Diffusion coefficient of an exclusion process with longer or concerted jumps

Each site of an infinite chain is empty (0) or holds a particle (1). Strings of adjacent sites change at these rates:
1101 ⇌ 1011: 4 both ways
1000 ⇌ 0001: 1/2 both ways
In equilibrium the sites are independent, and 0, 1 have probabilities 3/4, 1/4. Particles are conserved, so there is no gap: if nothing else is conserved, hydrodynamics predicts that a wave of small wave number k relaxes at the rate Dk². Bound the Green–Kubo coefficient D.

Bounds are rounded outwards (lower ones down, upper ones up). Percentages come from the printed bounds, and the one after “at least” is rounded down.

The density is 1/4, and the particle number's variance per site is χ = 3/16. By the Varadhan–Spohn formula, Dχ is the infimum of ΣPc(d + δG)². The sum is over the forward moves, of probability P, rate c and particle displacement d, and δG is the change in any weighted count G of local patterns. G = 0 gives Dχ ≤ (3/256)(4) + (27/256)(1/2)(9) = 267/512, so D ≤ 89/32.

Upper bounds. Let N count a pattern, with * for any site. Scaling one count optimally removes b²/A, where b = ΣPc·d·δG and A = ΣPc·δG². For G = N(1*11) − N(11*1), the flux Pc, in units of 1/2097152, splits by (d, δG) as (1, 0): 18816, (1, 1): 48384, (1, 2): 31104, (3, −2): 243, (3, −1): 9396, (3, 0): 91314, (3, 1): 9396, (3, 2): 243. The distinct gains from a pattern of up to 4 sites that contains no 0, alone or less its mirror image:
G | b | A | D ≤
N(1*11) | 27/1024 | 0.03694 | 2.681
N(1*11) − N(11*1) | 27/512 | 189/2048 | 2.621

Lower bounds. Take other reversible rates a, of either sign, on the same moves, such that forward minus backward rates in a window equal h(window less its last site) − h(window less its first). Then ΣPa·δG = 0 for every G, and Cauchy–Schwarz gives Dχ ≥ (ΣPad)²/Σ(Pa²/c).
With each rule padded to 4 sites, take a = 1 for 1000→0001, and otherwise 0. Then h = [**1] + [*1*] − [*11] + [1**] − [1*1] − [11*] + [111], where brackets test a pattern. So Dχ ≥ (81/256)²/(27/128), and D ≥ 81/32.

Optimizing over all patterns, or all such rates, within a window:
sites | independent choices of a | D ≥ | D ≤ | seconds
2 | – | – | 2.782 | <0.01
3 | – | – | 2.782 | <0.01
4 | 1 | 2.531 | 2.621 | <0.01
5 | – | – | 2.599 | 0.01
6 | 1 | 2.531 | 2.580 | 0.06
7 | – | – | 2.570 | 0.2
8 | 1 | 2.531 | 2.563 | 0.8
10 | 4 | 2.531 | – | 0.8

So 81/32 ≤ D ≤ 2.563, a width of 1.2% of the upper bound. The uncorrelated estimate G = 0 is too high by at least 8.5%. With the same rates at other densities (a on 8 sites, G on 7):
density | bound from G = 0 | D ≥ | D ≤
1/28 | 4.190 | 4.184 | 4.185
1/10 | 3.685 | 3.645 | 3.650
1/2 | 2.125 | 1.125 | 1.459
3/4 | 2.532 | 0.2812 | 1.841